Consistent marginals for a spin-½ Heisenberg strip with three sites and two octagons per cell

Each cell n ∈ ℤ has spins aₙ, bₙ and cₙ of length ½ (ħ = 1), and

H = Σₙ [−aₙ·bₙ − bₙ·cₙ₊₁ + 0.25 aₙ·cₙ − cₙ·aₙ₊₂].

Bound the ground-state energy per cell, e, by requiring a cluster's density matrix to look translation invariant.

Gaps and percentages come from the printed, rounded numbers, unless stated otherwise.

On the consecutive sites b₁, c₁, a₂, b₂, c₂, a₃ (written b₁…a₃), sharing each term equally among its copies gives

K = −a₂·b₂ − b₁·c₂ + (1/4) a₂·c₂ − c₁·a₃,

whose translates add up to H. The sectors of K begin at −0.828 for total spin 0 (5 multiplets), (3 − 2√73)/16 ≈ −0.8805005 for 1 (9), −0.828 for 2 (5) and −0.6875 for 3 (1). So e ≥ −0.88051 (bounds are verified and rounded outwards). Averaged over translations, the true state has the same reduced density matrix (marginal) on b₁c₁a₂ and b₂c₂a₃, and minimizing ⟨K⟩ under that condition raises the bound to −0.8370. To see what matters, each row below requires one more operator to have the same mean on all its copies in the cluster. Each was picked for its gain and simplicity, from up to 13 tried at that step.

operator | copies' means in the previous optimal density matrix | e ≥ | part of the full gain so far
bₙ·cₙ | 0.00, −0.45 | −0.8613 | 44%
cₙ·aₙ₊₁ | 0.23, −0.28 | −0.8373 | 99%

The multipliers of these conditions add terms that cancel between translates. Rounded, they give the certificate

K′ = −a₂·b₂ − b₁·c₂ + 0.25 a₂·c₂ − c₁·a₃ + 0.1 b₁·c₁ − 0.1 b₂·c₂ + 0.05 c₁·a₂ − 0.05 c₂·a₃.

The sectors of K′ begin at −0.837 for total spin 0, −0.8392 for 1, −0.793 for 2 and −0.6875 for 3. So e ≥ −0.8392. The last row's −0.8373 uses the multipliers before rounding, and the full −0.8370 uses all the conditions, in separate certificates.

On c₁…c₃, equal shares give −0.8616, and equal marginals on c₁…c₂ and c₂…c₃ give −0.8190.

operator | copies' means in the previous optimal density matrix | e ≥ | part of the full gain so far | lost if only this row is dropped (from unrounded values)
cₙ·bₙ₊₁ | −0.38, 0.20 | −0.8278 | 79% | 6%
aₙ·cₙ | −0.52, −0.24 | −0.8203 | 97% | 15%
cₙ·aₙ₊₁ | −0.145, −0.111 | −0.8201 | 97% | 2%
aₙ·bₙ | 0.239, 0.244 | −0.8195 | 99% | 1%

Rounded, the multipliers of these conditions give

K″ = −0.76 a₂·b₂ − 0.24 a₃·b₃ − b₂·c₃ + 0.08 a₂·c₂ + 0.17 a₃·c₃ − c₁·a₃ − 0.04 c₁·b₂ + 0.04 c₂·b₃ − 0.04 c₁·a₂ + 0.04 c₂·a₃.

The sectors of K″ begin at −0.8199 for total spin ½, −0.8190 for 3/2, −0.784 for 5/2 and −0.6875 for 7/2. So e ≥ −0.8199. The last row's −0.8195 uses the multipliers before rounding, and the full −0.8190 uses all the conditions, in separate certificates.

Matrix-product states of bond dimension χ give e ≤ −0.790 (χ = 2), −0.793 (χ = 4), −0.794 (χ = 8), −0.795 (χ = 16) and −0.796 (χ = 32). The best product state found has −0.78640, so the correlation energy is about 0.00960. The table's three lower bounds impose no condition, equal means for the terms of H, and equal marginals. The gap from the third to −0.796 is given relative to the correlation energy.

best cluster tried of each length | states | no condition | terms of H | marginals | gap | time
b₁…a₃ | 64 | −0.88051 | −0.88051 | −0.8370 | 427% | 0.4 s
c₁…c₃ | 128 | −0.8616 | −0.854 | −0.8190 | 240% | 0.05 s
c₁…a₄ | 256 | −0.851 | −0.849 | −0.817 | 219% | 0.08 s
c₁…b₄ | 512 | −0.849 | −0.847 | −0.815 | 198% | 0.1 s
b₁…b₄ | 1024 | −0.845 | −0.843 | −0.813 | 177% | 0.3 s
a₁…b₄ | 2048 | −0.819 | −0.815 | −0.810 | 146% | 2 s
c₁…b₅ | 4096 | −0.821 | −0.814 | −0.808 | 125% | 9 s

Hence −0.808 ≤ e ≤ −0.796. The lower bound comes from the marginals on c₁…b₅, by a separate certificate that is not printed. On c₁…b₅, operators outside H close 33% of the gap left at −0.814.

uncertified mean | optimum on 6 spins | on 12 | trial state
aₙ·bₙ | 0.240 | 0.244 | 0.247
bₙ·cₙ₊₁ | 0.240 | 0.244 | 0.246
aₙ·cₙ | −0.435 | −0.291 | −0.239
cₙ·aₙ₊₂ | 0.249 | 0.246 | 0.243
bₙ·cₙ | −0.281 | −0.201 | −0.176
cₙ·aₙ₊₁ | −0.116 | −0.111 | −0.100

The optimum has entropy 1.09 bits on b₁…a₃ but 2.24 on b₁c₁a₂, a drop that no translation-invariant state can have. On c₁…b₅ the drop is 0.72 bits.

With coefficient g on O = aₙ·bₙ + bₙ·cₙ₊₁ + cₙ·aₙ₊₂, equal marginals within b₁…b₄ and freshly optimized trial states with χ ≤ 16 give:

g | e ≥ | e ≤ | product state | gap | ⟨O⟩ at the optimum | in the trial state
−0.25 | −0.287 | −0.274 | −0.233 | 32% | 0.601 | 0.555
−0.5 | −0.452 | −0.434 | −0.415 | 95% | 0.695 | 0.692
−1 | −0.813 | −0.795 | −0.78640 | 209% | 0.735 | 0.737
−1.5 | −1.1820 | −1.1664 | −1.1598 | 236% | 0.743 | 0.744
−2 | −1.5545 | −1.5392 | −1.5340 | 294% | 0.746 | 0.747